Delsarte–Yudin bounds for 13 particles on the sphere S⁴ with the soft-core repulsion 1/(1 + r⁶)

N = 13 classical particles lie on the unit sphere in ℝ⁵, and r is the chord between two. The energy E sums 1/(1 + r⁶) over all 78 pairs, and E₀ is its minimum. Particles may coincide.

Bounds are rounded outwards (lower ones down, upper ones up). Gaps and the slack on the trial come from the printed bounds.

Write 1/(1 + r⁶) as f(t), with t = x·y = 1 − r²/2. The zonal polynomials of S⁴ are P₁ = t, P₂ = (5t² − 1)/4, P₃ = (7t³ − 3t)/4, P₄ = (21t⁴ − 14t² + 1)/8, P₅ = (33t⁵ − 30t³ + 5t)/8, … By the addition theorem, each structure factor S_k = 1 + (2/13) Σ_pairs P_k(t) is a sum of squares. For h = Σ c_k P_k,
E = 84.5 c₀ − 6.5 h(1) + Σ_pairs (f − h) + 6.5 Σ_(k≥1) c_k S_k,
so E₀ ≥ 84.5 c₀ − 6.5 h(1) if h ≤ f and c₁, c₂, … ≥ 0. Numerically f = 0.230 + 0.505 P₁ + 0.455 P₂ + 0.148 P₃ − 0.123 P₄ − 0.194 P₅ − 0.112 P₆ + … The negative P₄ term rules out h = f.

Linear programs find h, and interval arithmetic proves h ≤ f. The dual optimum (uncertified) gives a particle w partners at each contact point t, and its first negative S_k shows the least degree worth trying next.
degree | t (w) with w ≥ 0.01 | f(t) | lower bound | next S_k ≤ −0.002 (k ≤ 20) | seconds
1 | −0.083 (12) | 0.09 | 6.98 | S₂ = −1.9 | 0.04
2 | −1 (1.6), 0.055 (10.4) | 0.015, 0.129 | 8.89 | S₃ = −0.99 | 0.04
3 | −0.827 (2.1), 0.055 (9.8), 1 (0.16) | 0.02, 0.129, 1 | 9.529 | – | 0.05

The best of 300 descents has, numerically, 5 kinds of site (4 + 4 + 2 + 2 + 1), with t from −0.801 to 0.305. Its S_k start 1.0×10⁻⁵, 0.0021, 0.19, 1.4, 1.9, 0.54. Its verified energy gives 9.529 ≤ E₀ ≤ 9.935. Random positions average 17.910, so the correlation energy (the amount that the upper bound saves) is 7.975. Relative to the correlation energy, the gap is 37% at degree 1, 13% at 2 and 5.1% at 3.

A short certificate is exactly
h = 0.1896 + 0.39 P₁ + 0.316 P₂ + 0.104 P₃,
with h ≤ f proved on 15 subintervals. It has h(1) = 0.9996 against f(1) = 1, so E₀ ≥ 9.523. Its slack on the trial is 0.412. From unrounded values, the S_k supply 32.9% of that, including S₃ (31.9%). The table shares out the rest, assigning the trial's pairs to the nearest local minimum of f − h.
t | P₁, P₂, P₃ | f | h | pairs | share of slack
−0.828 | −0.828, 0.607, −0.372 | 0.0201 | 0.0198 | 18 | 8.0%
0.056 | 0.056, −0.246, −0.042 | 0.1294 | 0.1293 | 60 | 59.1%
1 | 1, 1, 1 | 1.0000 | 0.9996 | 0 | 0%

The same h gives E₀ ≥ 0.0948N² − 0.4998N for every N.
N | lower | upper
11 | 5.973 | 6.191
12 | 7.653 | 7.961
13 | 9.523 | 9.935
14 | 11.583 | 12.158
15 | 13.833 | 14.495